An organic radical with 8 nuclei, in a field

An electron spin 1/2 has H = 200 Sᶻ + Σ A S·I (model values, MHz) with 1 × ³¹P (I = 1/2, A = 60), 2 × ¹H (I = 1/2, A = 40), 1 × ²H (I = 1, A = 15) and 4 × ²H (I = 1, A = 8). Bound the lowest energy E at M = Sᶻ + Σ Iᶻ = −5, 0 and 2.

Bounds are rounded outwards (lower ones down, upper ones up), and the pieces' minima and the coefficients in Hψ/ψ are rounded down. Gains and percentages come from the printed bounds.

A star of bonds has no sign problem, so by Perron–Frobenius each group's total spin K is maximal in the lowest state, K = (1/2, 1, 1, 4). Give each a piece A S·K + βSᶻ − μm, with m = Sᶻ + Kᶻ. These sum to H − μM if Σβ = 200 + 3μ, and then E ≥ μM + the sum of their minima. Their lower Breit–Rabi levels are −A/4 − μm − ½√(A²(K+½)² + 2Aβm + β²), or AK/2 ± β/2 − μm in the stretched states m = ±(K+½). With μ = 0, β = (96, 70, 26, 8) gives E ≥ −71.604 − 63.151 − 23.576 − 23.261 = −181.592 at every M.

Barta's bound is E ≥ min Hψ/ψ for any ψ > 0, with the off-diagonal elements made negative. View a group as 2K qubits with n up, and take ψ = Π zⁿ. To the diagonal energy, flip-flops add −Σ|A|z(2K − n)/2 with the electron up, and −Σ|A|n/(2z) with it down.

M = −5. The basis state Sᶻ = −1/2, Kᶻ = (1/2, 0, −1, −4) gives E ≤ −(200 + 60×1/2 − 15×1 − 8×4)/2 = −91.5. With μ = −21.4 the minima are:
  A = 60, β = 49, at m = 0: −15 − ½√(60² + 49²) ≥ −53.734
  A = 40, β = 67, at m = −1/2: −10 − 10.7 − ½√(60² − 2680 + 67²) ≥ −57.473
  A = 15, β = 1.8, at m = −3/2 (stretched): 7.5 − 0.9 − 32.1 ≥ −25.500
  A = 8, β = 18, at m = −9/2 (stretched): 16 − 9 − 96.3 ≥ −89.300
So E ≥ −53.734 − 57.473 − 25.500 − 89.300 + 107 = −119.007. With z = (2.6, 1.8, 0.32, 0.15), Hψ/ψ is at least:
  electron up, Σn = 1: −118.1 + 108n₁ + 56n₂ + 9.9n₃ + 4.6n₄, least at (0, 0, 0, 1): −113.5
  electron down, Σn = 2: −41.5 − 41.539n₁ − 31.112n₂ − 30.938n₃ − 30.667n₄, least at (1, 1, 0, 0): −114.151
So E ≥ −114.151 by Barta. Diagonalizing 13 states certifies [−104.0029, −104.0028], with ⟨Kᶻ⟩ ≈ (0.35, 0.02, −0.97, −3.98).

M = 0. The basis state Sᶻ = −1/2, Kᶻ = (1/2, 1, 1, −2) gives E ≤ −(200 + 60×1/2 + 40×1 + 15×1 − 8×2)/2 = −134.5. With μ = −4.3 the minima are:
  A = 60, β = 71, at m = 0: −15 − ½√(60² + 71²) ≥ −61.479
  A = 40, β = 47, at m = 1/2: −10 + 2.15 − ½√(60² + 1880 + 47²) ≥ −51.694
  A = 15, β = 17.1, at m = 1/2: −3.75 + 2.15 − ½√(22.5² + 256.5 + 17.1²) ≥ −17.842
  A = 8, β = 52, at m = −3/2: −2 − 6.45 − ½√(36² − 1248 + 52²) ≥ −34.680
So E ≥ −61.479 − 51.694 − 17.842 − 34.680 = −165.695. With z = (2.5, 2.5, 2.5, 2.5), Hψ/ψ is at least:
  electron up, Σn = 6: −251 + 105n₁ + 70n₂ + 26.25n₃ + 14n₄, least at (0, 0, 0, 6): −167
  electron down, Σn = 7: −41.5 − 42n₁ − 28n₂ − 10.5n₃ − 5.6n₄, least at (1, 2, 2, 2): −171.7
So E ≥ −171.7 by Barta. Diagonalizing 36 states certifies [−143.217, −143.216], with ⟨Kᶻ⟩ ≈ (0.47, 0.96, 0.90, −1.87).

M = 2. The basis state Sᶻ = −1/2, Kᶻ = (1/2, 1, 1, 0) gives E ≤ −(200 + 60×1/2 + 40×1 + 15×1)/2 = −142.5. With μ = −3.2 the minima are:
  A = 60, β = 74, at m = 0: −15 − ½√(60² + 74²) ≥ −62.635
  A = 40, β = 50, at m = 1/2: −10 + 1.6 − ½√(60² + 2000 + 50²) ≥ −53.400
  A = 15, β = 19, at m = 1/2: −3.75 + 1.6 − ½√(22.5² + 285 + 19²) ≥ −19.123
  A = 8, β = 47.4, at m = −1/2: −2 − 1.6 − ½√(36² − 379.2 + 47.4²) ≥ −31.723
So E ≥ −62.635 − 53.400 − 19.123 − 31.723 − 6.4 = −173.281. With z = (2.8, 2.8, 3.4, 7.2), Hψ/ψ is at least:
  electron up, Σn = 8: −435.9 + 114n₁ + 76n₂ + 33n₃ + 32.8n₄, least at (0, 0, 0, 8): −173.5
  electron down, Σn = 9: −41.5 − 40.715n₁ − 27.143n₂ − 9.706n₃ − 4.556n₄, least at (1, 2, 2, 4): −174.137
So E ≥ −174.137 by Barta. Diagonalizing 35 states certifies [−151.014, −151.013], with ⟨Kᶻ⟩ ≈ (0.48, 0.96, 0.93, 0.10).

Each bound's distance from the upper end of E's enclosure, relative to that end's gain below the basis state. The last two bounds optimize a log ψ that is quadratic in the n's:
M | gain | pieces | Barta | quadratic, lower | quadratic, upper
−5 | 12.5028 | 120% | 81% | −104.0029 (<0.01%) | −104.0028 (<0.01%)
0 | 8.716 | 258% | 327% | −145.13 (22%) | −143.181 (0.40%)
2 | 8.513 | 262% | 272% | −152.87 (22%) | −150.994 (0.22%)